H, 3 bohr off the centre of a cavity of radius 4, m = 1: a lower bound from the local energy, built term by term

An electron moves at distance a from a nucleus A of charge 1, fixed on the z axis at z = −1.5. Its distance from the point B on that axis at z = 1.5 is b, and a hard wall confines it to b ≤ 4. E is the lowest level with angular momentum 1 about the z axis. In atomic units
  H = −∇²/2 + V, with V = −1/a.
A large variational calculation gives E ≈ 0.317390 (computed). The task is to prove a lower bound without a basis set.

The configurations are |a − b| ≤ 3 ≤ a + b with b ≤ 4. Let c = (a² + b² − 9)/(2ab), the cosine of the angle between the directions to A and B. The lowest state is unique and has no nodes beyond those that its symmetry forces, so it is χ times a function of a and b, where χ = x + iy. As ∇²χ = 0, ∇²(χf) = χΔf, where Δf = ∇²f + 2∇χ·∇f/χ. Then
  |∇a|² = 1, |∇b|² = 1, ∇a·∇b = c, Δa = 4/a, Δb = 4/b.

The local energy of φ = χ exp(−S) is
  W = Hφ/φ = V + ΔS/2 − |∇S|²/2.
For any state ψ of this form, integration by parts gives ⟨ψ|H − W|ψ⟩ = ∫|∇ψ − ψ∇φ/φ|²/2 ≥ 0, so E ≥ inf W (Barta's inequality). Here S must be finite inside the region. It may have cusps, but no kink across a surface, which would add a delta function to W. W is concave in the coefficients of S, so optimizing them is a convex problem with one constraint for each configuration, and only a few constraints are active. Adding a multiple of f to S changes W at the rate Δf/2 − ∇S·∇f. It can raise the best bound by at most its coefficient times the sum of these rates, weighted by the active constraints' Lagrange multipliers. Limits are for ε → 0⁺. Where W diverges, the constraint is that its leading coefficient is not negative, and the rates are those of that coefficient. The rates use the printed coefficients. Multipliers and optimized values are only computed. The multipliers add up to 1, apart from those where W diverges, and negligible ones are left out. “Proved” means that W ≥ the bound, with its denominators cleared, was verified rigorously for all configurations by Bernstein subdivision. Proved bounds are rounded down, and the gaps and their percentages come from the bounds and E as printed.

Start with S = αa + β ln(16 − b²), for which
  W = (2α − 1)/a − α²/2 − 5β/(16 − b²) + 2αβbc/(16 − b²) − 2(β² + β)b²/(16 − b²)².
With β = −1 and α = 0.5, E ≥ 0.124 is proved, which leaves a gap of 0.19 to the computed E.
At the optimum, the active constraints are:
  (1) a = 5, b = 2 (on the axis, on the side of B): W = −α²/2 + αβ/3 − β²/18 + 2α/5 − 17β/36 − 1/5, multiplier 1
  (2) a = 1, b = 4 − ε (at the wall, on the axis, on the side of A): ε²W → −β²/2 − β/2, multiplier 0.39
  (3) a = ε, b = 3 + ε (at A): εW → 2α − 1, multiplier 0.22
Constraint (1) lies on a = 3 + b, where
  W = −5β/(16 − b²) − 2βb²/(16 − b²)² + (2α − 1)/(3 + b) − (α − 2βb/(16 − b²))²/2.

Each new term comes from a scan of simple ones, with constants sized from the variational wave function. Every candidate in turn is added, with all the coefficients roughly optimized, and one is picked by how much of the gap it closes, with a penalty for a long Δf. The other candidates shown are sampled afterwards, favouring those that gain, but leaving out any that beat it or nearly tie. Pairs of the candidates shown are tried too, though some may be skipped. A pair is kept only if it looks clearly better than those tried that include the term picked and have no tiny coefficient. The search also tries dropping a term that it added earlier, or changing any constant in it. These tries are reported only when they are adopted.

Round 1. About 45 candidates are tried for a term γf, including these:
  f = b²/(1 + a), Δf = 10/(1 + a) − 4b²/(a(1 + a)²) − 4bc/(1 + a)² + 2b²/(1 + a)³.
  f = (a² − b²)², Δf = 72.
  f = b²/(1 + a)², Δf = 10/(1 + a)² − 8b²/(a(1 + a)³) − 8bc/(1 + a)³ + 6b²/(1 + a)⁴.
  f = ln(19 − b²), Δf = −10/(19 − b²) − 4b²/(19 − b²)².
  f = a², Δf = 10.
With all the coefficients optimized again:
  f | rates at (1), (2), (3) | weighted sum | best γ | bound
  b²/(1 + a) | 0.23, 0, −18 | −3.7 | −0.011 | 0.142
  (a² − b²)² | −170, 0, 0 | −170 | −0.0013 | 0.199
  b²/(1 + a)² | 0.035, 0, −36 | −7.9 | −0.011 | 0.149
  ln(19 − b²) | −0.15, 0, 0 | −0.15 | −0.15 | 0.136
  a² | −3.3, 0, 0 | −3.3 | −0.0095 | 0.138
Keep (a² − b²)², so that S = αa + β ln(16 − b²) + γ(a² − b²)².
With γ = −0.0013, β = −1 and α = 0.5, E ≥ 0.195 is proved, which leaves a gap of 0.12.
At the optimum, the active constraints are:
  (1) a = 3.52, b = 1.8 (on the side of B): multiplier 1
  (2) a = 1, b = 4 − ε (at the wall, on the axis, on the side of A): ε²W → −β²/2 − β/2, multiplier 0.54

Round 2. About 45 candidates are tried for a term δf, including these:
  f = b⁴/(10 + a), Δf = 28b²/(10 + a) − 4b⁴/(a(10 + a)²) − 8b³c/(10 + a)² + 2b⁴/(10 + a)³.
  f = a⁴, Δf = 28a².
  f = ln(26 − b²), Δf = −10/(26 − b²) − 4b²/(26 − b²)².
  f = ab², Δf = 10a + 4b²/a + 4bc.
Two more from the sample are left out, because their weighted sums of rates are unreliable.
With all the coefficients optimized again:
  f | rates at (1), (2) | weighted sum | best δ | bound
  b⁴/(10 + a) | 2.4, 0 | 2.4 | 0.010 | 0.221
  a⁴ | 82, 0 | 82 | 0.00045 | 0.229
  ln(26 − b²) | −0.15, 0 | −0.15 | −0.38 | 0.244
  ab² | 13, 0 | 13 | 0.0044 | 0.252
Keep ab², so that S = αa + β ln(16 − b²) + γ(a² − b²)² + δab².
With δ = 0.0044, γ = −0.0008, β = −1 and α = 0.461, E ≥ 0.251 is proved, which leaves a gap of 0.066.
At the optimum, the active constraints are:
  (1) a = 4.17, b = 2.76 (on the side of B): multiplier 1
  (2) a = ε, b = 3 + ε (at A): εW → 2α + 18δ − 1, multiplier 0.23
  (3) a = 1, b = 4 − ε (at the wall, on the axis, on the side of A): ε²W → −β²/2 − β/2, multiplier 0.18

Round 3. About 45 candidates are tried for a term ηf, including these:
  f = ln(10 + a), Δf = 4/(a(10 + a)) − 1/(10 + a)².
  f = a²/(5 + a²), Δf = 10(25 + a²)/(5 + a²)³.
  f = b⁴/(3 + a), Δf = 28b²/(3 + a) − 4b⁴/(a(3 + a)²) − 8b³c/(3 + a)² + 2b⁴/(3 + a)³.
  f = a².
  f = ln(46 − b²), Δf = −10/(46 − b²) − 4b²/(46 − b²)².
  f = a²b², Δf = 10a² + 10b² + 8abc.
  f = b², Δf = 10.
With all the coefficients optimized again:
  f | rates at (1), (2), (3) | weighted sum | best η | bound
  ln(10 + a) | −0.036, 0.2, 0 | 0.01 | 1.1 | 0.254
  a²/(5 + a²) | −0.060, 0, 0 | −0.06 | −0.20 | 0.254
  b⁴/(3 + a) | 1.5, −18, 0 | −2.6 | −0.0023 | 0.257
  a² | −2.9, 0, 0 | −2.9 | −0.014 | 0.254
  ln(46 − b²) | 0.017, 0, 0 | 0.017 | no gain (meaning under about 1% of what is left to gain)
  a²b² | −9.0, 0, 0 | −9 | −0.0020 | 0.268
  b² | −1.1, 0, 0 | −1.1 | no gain
Keep a²b², so that S = αa + β ln(16 − b²) + γ(a² − b²)² + δab² + ηa²b².
With η = −0.002, δ = 0.016, γ = −0.0004, β = −1 and α = 0.36, E ≥ 0.265 is proved, which leaves a gap of 0.052.
At the optimum, the active constraints are:
  (1) a = 4.33, b = 2.74 (on the side of B): multiplier 0.83
  (2) a = 1.4, b = 1.6 (between A and B): multiplier 0.17
  (3) a = 1, b = 4 − ε (at the wall, on the axis, on the side of A): ε²W → −β²/2 − β/2, multiplier 0.32
  (4) a = ε, b = 3 + ε (at A): εW → 2α + 18δ − 1, multiplier 0.069

Round 4. About 40 candidates are tried for a term ζf, including these:
  f = ln(2 + b²), Δf = 10/(2 + b²) − 4b²/(2 + b²)².
  f = ab⁴, Δf = 28ab² + 4b⁴/a + 8b³c.
  f = b, Δf = 4/b. It makes εW → 2ζ at a = 3 + ε, b = ε, so ζ ≥ 0.
  f = a².
With all the coefficients optimized again:
  f | rates at (1), (2), (3), (4) | weighted sum | best ζ | bound
  ln(2 + b²) | −0.26, 0.92, 0, 0 | −0.059 | no gain
  ab⁴ | 110, 45, 0, 160 | 110 | 0.00014 | 0.279
  b | −0.337, 1.34, 0, 0 | −0.052 | no gain
  a² | −2.8, 4.7, 0, 0 | −1.5 | −0.022 | 0.278
Keep ab⁴, so that S = αa + β ln(16 − b²) + γ(a² − b²)² + δab² + ηa²b² + ζab⁴.
With ζ = 0.00014, η = −0.002, δ = 0.0142, γ = −0.00053, β = −1 and α = 0.377, E ≥ 0.278 is proved, which leaves a gap of 0.039.

So far, S = 0.377a − ln(16 − b²) − 0.00053(a² − b²)² + 0.0142ab² − 0.002a²b² + 0.00014ab⁴
gives E ≥ 0.278. The gap is 20% of the first one. Optimized, all the terms give 0.279, and leaving out one that was added earlier would give:
  without (a² − b²)²: 0.245
  without ab²: 0.235
  without a²b²: 0.253

The search went further. Those steps are left out, as each gained little or was not proved, but they did lead to a better bound. The best one proved is E ≥ 0.282, which leaves a gap of 0.035, and comes from
  S = 0.354a − 0.998 ln(16 − b²) − 0.0005(a² − b²)² + 0.0148ab² − 0.0023a²b² + 0.00017ab⁴ + 0.13 ln(20 + b²).